Contact forces on a line: energy bounds for AAB, ABB and AABB with masses 6 : 1

Particles on a continuous line, at zero total momentum, have H = Σpᵢ²/2mᵢ − Σgᵢⱼ δ(xᵢ − xⱼ), with ħ = 1, masses m_A = 6 and m_B = 1, and couplings g_AA = 0, g_AB = 2 and g_BB = −1. Like particles are bosons. Bound the bottom E of the spectrum of AAB, ABB and AABB, and test its stability.

Bounds given as decimals are rounded outwards (lower ones down, upper ones up), and decimal values of ε down. Percentages come from the printed numbers.

Pairs. If the kinetic energy is shared out as Σaᵢⱼpᵢⱼ², with pᵢⱼ conjugate to xᵢ − xⱼ, each attractive pair contributes at least −g²/4a. With μ the reduced mass, the naive a = 1/[2μ(N − 1)], for N particles, drops the pairs' overall motion, and Hall and Post's a = (mᵢ + mⱼ)/(2μΣm) does not. Their optimized version also mixes spectators' momenta into each pᵢⱼ (particles are numbered alphabetically). Percentages are gaps to the best upper bound, relative to its size.
For AAB, the attractive pairs AB get a = 7/24 and E ≥ 2 × (−24/7) = −48/7 (67%), or a = 49/156 and E ≥ 2 × (−156/49) = −312/49 (55%). With p₁₃ = (p₁ − p₃)/2 + (5/76)p₂, the shares can be a = 0.4418, rounded down, and E ≥ −4.527 (10%).
For ABB, the attractive pairs AB get a = 7/24 and E ≥ 2 × (−24/7) = −48/7 (156%), or a = 49/96 and E ≥ 2 × (−96/49) = −192/49 (46%). With p₁₂ = (p₁ − p₂)/2 + (161/376)p₃, the shares can be a = 0.5803, rounded down, and E ≥ −3.447 (29%).
For AABB, the attractive pairs AB get a = 7/36 and E ≥ 4 × (−36/7) = −144/7 (163%), or a = 7/24 and E ≥ 4 × (−24/7) = −96/7 (75%). With p₁₃ = (p₁ − p₃)/2 + (16/93)p₂ + (113/372)p₄, the shares can be a = 0.38687, rounded down, and E ≥ −10.340 (32%).

Orderings. Cut space into the orderings of the particles, and split each contact's g into shares y and y′ for the two orderings that meet there. In one ordering, give the particles numbers u that step up by y from left to right. Completing the squares |∂ᵢΨ + 2mᵢuᵢΨ|², with Σmu shifted to 0, absorbs those shares and leaves the energy ε = −2[Σmu² − (Σmu)²/Σm], so E ≥ min ε. One choice is y = g/2. Another is Barta's, 2mᵢuᵢ = −∂ᵢ ln ψ for ψ = exp(−Σκᵢⱼ|xᵢ − xⱼ|) with κ = μg, and then ε is ψ's local energy. Mirror images are counted together.
For AAB, κ = 0 (AA) and 12/7 (AB).
ordering | ε for y = g/2 | 2mu from ψ | its ε
AAB | −24/13 | −12/7, −12/7, 24/7 | −312/49
ABA | −24 | −12/7, 0, 12/7 | −24/49
Halving is limited by ABA, where u = (0, 1, 2) and E ≥ −2[25 − 13²/13] = −24 (485%). Barta's choice is limited by AAB, and gives E ≥ −312/49 (55%).
For ABB, κ = 12/7 (AB) and −1/2 (BB).
ordering | ε for y = g/2 | 2mu from ψ | its ε
ABB | −31/16 | −24/7, 31/14, 17/14 | −4.169
BAB | −4 | −17/14, 0, 17/14 | −1.475
Halving is limited by BAB, where u = (0, 1, 2) and E ≥ −2[10 − 8²/8] = −4 (49%). Barta's choice is limited by ABB, and gives E ≥ −4.169 (56%).
For AABB, κ = 0 (AA), 12/7 (AB) and −1/2 (BB).
ordering | ε for y = g/2 | 2mu from ψ | its ε
AABB | −61/28 | −24/7, −24/7, 55/14, 41/14 | −391/28
ABAB | −220/7 | −24/7, 1/2, 0, 41/14 | −151/28
ABBA | −55/4 | −24/7, 1/2, −1/2, 24/7 | −2.210
BAAB | −4 | −41/14, 0, 0, 41/14 | −8.577
Halving is limited by ABAB, where u = (0, 1, 2, 3) and E ≥ −2[34 − 16²/14] = −220/7 (301%). Barta's choice is limited by AABB, and gives E ≥ −391/28 (78%).

Best shares. Maximizing min ε, with y + y′ ≥ g at each contact, is a convex problem, whose solution is rounded here. The last column compares its multipliers with the orderings' probabilities in the best one-term trial state, each rounded so that they add up to 1. For AAB:
ordering | y | ε | probability
AAB | 0, 1.57 | −4.551 | 0.783 / 0.659
ABA | 0.43, 0.43 | −4.438 | 0.217 / 0.341
So E ≥ −4.551, and with six decimals in y, E ≥ −4.526 (10%, 0.05 s).
For ABB:
ordering | y | ε | probability
ABB | 1.17, −0.5 | −2.790 | 0.548 / 0.467
BAB | 0.83, 0.83 | −2.756 | 0.452 / 0.533
So E ≥ −2.790, and with six decimals in y, E ≥ −2.774 (3.5%, 0.01 s).
For AABB:
ordering | y | ε | probability
AABB | 0, 1.78, −0.5 | −8.276 | 0.338 / 0.248
ABAB | 0.56, 0.22, 1.17 | −8.148 | 0.289 / 0.352
ABBA | 0.83, −0.5, 0.83 | −8.324 | 0.060 / 0.105
BAAB | 1.44, 0, 1.44 | −8.295 | 0.313 / 0.295
So E ≥ −8.324, and with six decimals in y, E ≥ −8.248 (5.3%, 0.02 s).

Upper bounds. The state exp(−Σ c × gap between neighbours) is continuous if each rate c depends only on the two groups that the gap separates, and an ordering then has weight Π1/c, as does its mirror image.
For AAB, ψ has c = 12/7 (A|AB) and 24/7 (B|AA), and the weighted mean of its ε gives E ≤ −24/7. Rates (2.9, 3) give −4.002, and a sum of six such terms gives −4.105 (0.2 s).
For ABB, ψ has c = 24/7 (A|BB) and 17/14 (B|AB), and the weighted mean of its unrounded ε gives E ≤ −2.591. Rates (3.2, 1.4) give −2.663, and a sum of six such terms gives −2.680 (0.2 s).
For AABB, ψ has c = 24/7 (A|ABB), 41/14 (B|AAB), 48/7 (AA|BB) and 41/14 (AB|AB), and the weighted mean of its unrounded ε gives E ≤ −7.100. Rates (4.7, 2.8, 6.1, 4.3) give −7.692, and a sum of six such terms gives −7.830 (1.1 s).

Result. The same method bounds the fragments, whose energies are the break-up thresholds. For AAB, −4.526 ≤ E ≤ −4.105. The thresholds obey E(AB) ≥ −12/7 and E(AA) ≥ 0, so AAB is stable by at least 2.3. For ABB, −2.774 ≤ E ≤ −2.680. The thresholds obey E(AB) ≥ −12/7 and E(BB) ≥ 0, so ABB is stable by at least 0.96. For AABB, −8.248 ≤ E ≤ −7.830. The thresholds obey E(AAB) ≥ −4.526, E(AB) + E(AB) ≥ −3.429, E(ABB) ≥ −2.774 and E(BB) + E(AA) ≥ 0, so AABB is stable by at least 3.3.